Error bounds on the dipole moment μ_z of triplet GaN

GaN has a bond of 2.02 Å, with z pointing from Ga to N. Ĥ is the Coulomb Hamiltonian of 8 electrons (30 more are frozen) in 8 orbitals: 8σ² 9σ² 10σ² 4π² of Hartree–Fock (ROHF) in cc-pVTZ, and the 3 virtual combinations closest to the STO-3G space. Its rounded integrals define a finite-basis problem, not the continuum one. Energies are in mEh, with totals counted from E(ROHF) = −1977.678 Eh. The spin-averaged Fock levels are 8σ −932 (85% on N), 9σ −479 (51% on Ga), 10σ −318 (65% on Ga), 4π −148 (95% on N), 5π 136 (96% on Ga) and 11σ 341 (72% on Ga). Percentages are uncertified weights of orbitals on atoms and, below, of vectors in excitations i → a of the ROHF determinant (only the largest are listed).

ψ is the lowest of 584 ³A₂ states (in C₂v), and A is the dipole moment μ_z, Σqz over all charges q, about the centre of nuclear charge (in D). Operators are projected on these states. Atomic orbitals are the valence STO-3G functions, projected on the active orbitals and Löwdin-orthogonalized. Enclose ⟨A⟩ in ψ from the means E, a and standard deviations σ, Δ of Ĥ, A in trial states φ: configuration interaction truncated by excitation rank. A sharp floor under the second level may be used. Bounds are rounded outwards. Widths are taken from the printed bounds; other table entries, intermediate steps and diagnostics use unrounded values.

As an exception, ratios quoted in the text come from the printed numbers. Bounds on sin θ and the margin after ± are rounded up, and the worst-case cos θ down.

The one-electron matrix of A has the rounded eigenvalues −9.92, −7.76 (×2), −5.92, −1.13, 1.72 (×2), 5.62, and the frozen electrons add 33.89. Filling the unrounded ones from either end with 5 up spins and 3 down spins gives A₋ = −24.1 ≤ A ≤ A₊ = 45. Shell by shell, ROHF gives 33.887 (frozen electrons) − 2×7.053 (8σ) − 2×3.660 (9σ) + 2×0.334 (10σ) − 2×7.532 (4π) ≈ −1.94. The determinant's Δ² = 2×3.98² (10σ → 11σ) + 2×1.45² (4π → 5π) + … ≈ 6.03², and its σ² = 193² is 15% 10σ² → 11σ², 13% 9σ 10σ → 5π² and 10% 9σ² → 5π². The second ³A₂ level (69% 10σ² → 4π 5π), rounded down, is β = 160. A verified Cholesky factorization of Ĥ − β plus a rank-one term proves that only ψ lies below it (this step needs the whole matrix, and is not timed below).

Write ψ = φ cos θ + χ sin θ, with χ ⊥ φ. Any admixture of levels above β adds to the spread of φ's energy, so (Temple, Eckart) tan θ ≤ σ/(β − E), which for CISD is 54.51/(160 + 42.3): at worst, sin θ = 0.2602 and cos θ = 0.9655. If B ⪰ 0 has mean b in φ, Cauchy–Schwarz gives ⟨B⟩ ≥ ⟨ψ|B|φ⟩²/b ≥ (b cos θ − Δ sin θ)²/b for a positive bracket (Weinhold). Here a = −1.84 and Δ = 5.719. For B = A + 24.1 the bracket is 22.26×0.9655 − 5.719×0.2602 = 20.00, so ⟨A⟩ ≥ −24.1 + 20.00²/22.26 ≈ −6.2. For B = 45 − A the bracket is 46.84×0.9655 − 5.719×0.2602 = 43.74, so ⟨A⟩ ≤ 45 − 43.74²/46.84 ≈ 4.2. Without Δ, the bound a ± (A₊ − A₋) sin θ = −1.84 ± 18.0 is 3.5 times as wide.

The same steps for each trial state, with the milliseconds taken to find it, give:
φ | dimension | ms | E | σ | a | Δ | sin θ ≤ | lower | upper
ROHF | 1 | <0.1 | 0.0 | 193 | −1.94 | 6.03 | 0.770 | −20.1 | 31.4
CIS | 12 | 0.4 | −2.9 | 189 | −1.93 | 6.01 | 0.758 | −19.7 | 30.6
CISD | 91 | 0.9 | −42.3 | 54.5 | −1.84 | 5.72 | 0.261 | −6.2 | 4.2
CISDT | 280 | 6 | −43.5 | 36.7 | −1.83 | 5.66 | 0.178 | −4.5 | 1.7
CISDTQ | 496 | 22 | −44.3 | 5.50 | −1.83 | 5.64 | 0.0270 | −2.15 | −1.48
CISDTQ5 | 580 | 33 | −44.3 | 0.564 | −1.827 | 5.64 | 0.00277 | −1.859 | −1.795

The ROHF value, −1.9353, is first excluded by CISDTQ5, and that proves that correlation in this space raises ⟨A⟩ by 0.076 to 0.141 D. ⟨A⟩ is negative, as CISDTQ is the first to prove, so that the N end is the negative one. The width at CISDTQ5 is 59% of 0.108, the distance from ROHF's −1.935 to the uncertified true −1.827.

Diagonalization (uncertified) gives E₀ = −44.27 and ⟨A⟩ = −1.8269, and locates the slack. For some of the trial states, the table compares the bound on sin θ that an exact E₀ would allow with the true value, and then shows what the error χ is made of and how much it changes ⟨A⟩:
φ | E − E₀ | Eckart's √((E − E₀)/(β − E₀)) | true sin θ | χ | unsigned cosine of χ and (A − a)φ | linear term, sin 2θ ⟨χ, Aφ⟩ | ⟨A⟩ − a
CISD | 1.9 | 0.098 | 0.040 | 58% triples | 0.0049 | 0.0022 | 0.0089
CISDT | 0.80 | 0.063 | 0.023 | 91% quadruples | 0.020 | 0.0052 | 0.0069
CISDTQ | 0.013 | 0.0079 | 0.0024 | 94% 5-fold excitations | 0.027 | −0.00073 | −0.00066
CISDTQ5 | 9.7×10⁻⁵ | 0.00070 | 0.00018 | 97% 6-fold excitations | 0.0050 | 1.0×10⁻⁵ | 1.0×10⁻⁵

At CISDT, the bound on sin θ is 7.7 times the truth: it allows for an error only 204 above E₀, while the root-mean-square excitation is 1590. For CISDT, (A − a)φ is 91% singles and χ mainly quadruples, and taking the two as parallel overstates the linear term 50-fold.

With CISDTQ5's sin θ ≤ 0.00277, other observables are bounded too:
observable | range | ROHF | a | Δ | lower | upper
spin population of Ga, n↑ − n↓ on that atom for the largest S_z | [−2, 4] | 0.0884 | 0.0479 | 0.568 | 0.0447 | 0.0511
inverse-distance sum at Ga, Σ1/r over the active electrons, with r measured from the Ga nucleus (in a₀⁻¹) | [2.28, 3.82] | 2.7691 | 2.7808 | 0.125 | 2.7800 | 2.7815

Varying Ga–N, with new orbitals, CISDTQ5 gives:
Ga–N | β − E | σ | sin θ ≤ | range | a | Δ | lower | upper
1.80 Å | 202 | 0.712 | 0.00353 | [−21.9, 41.1] | −0.853 | 5.26 | −0.891 | −0.815
2.02 Å | 204 | 0.564 | 0.00277 | [−24.1, 45] | −1.827 | 5.64 | −1.859 | −1.795
2.40 Å | 192 | 0.267 | 0.00139 | [−28.1, 51.8] | −3.273 | 6.26 | −3.291 | −3.255
2.70 Å | 173 | 0.133 | 0.000765 | [−31.1, 57.3] | −3.968 | 6.74 | −3.978 | −3.957
3.20 Å | 123 | 0.0575 | 0.000466 | [−36, 67] | −4.197 | 7.46 | −4.205 | −4.190

So ⟨A⟩ falls at each step from 1.80 Å to 3.20 Å.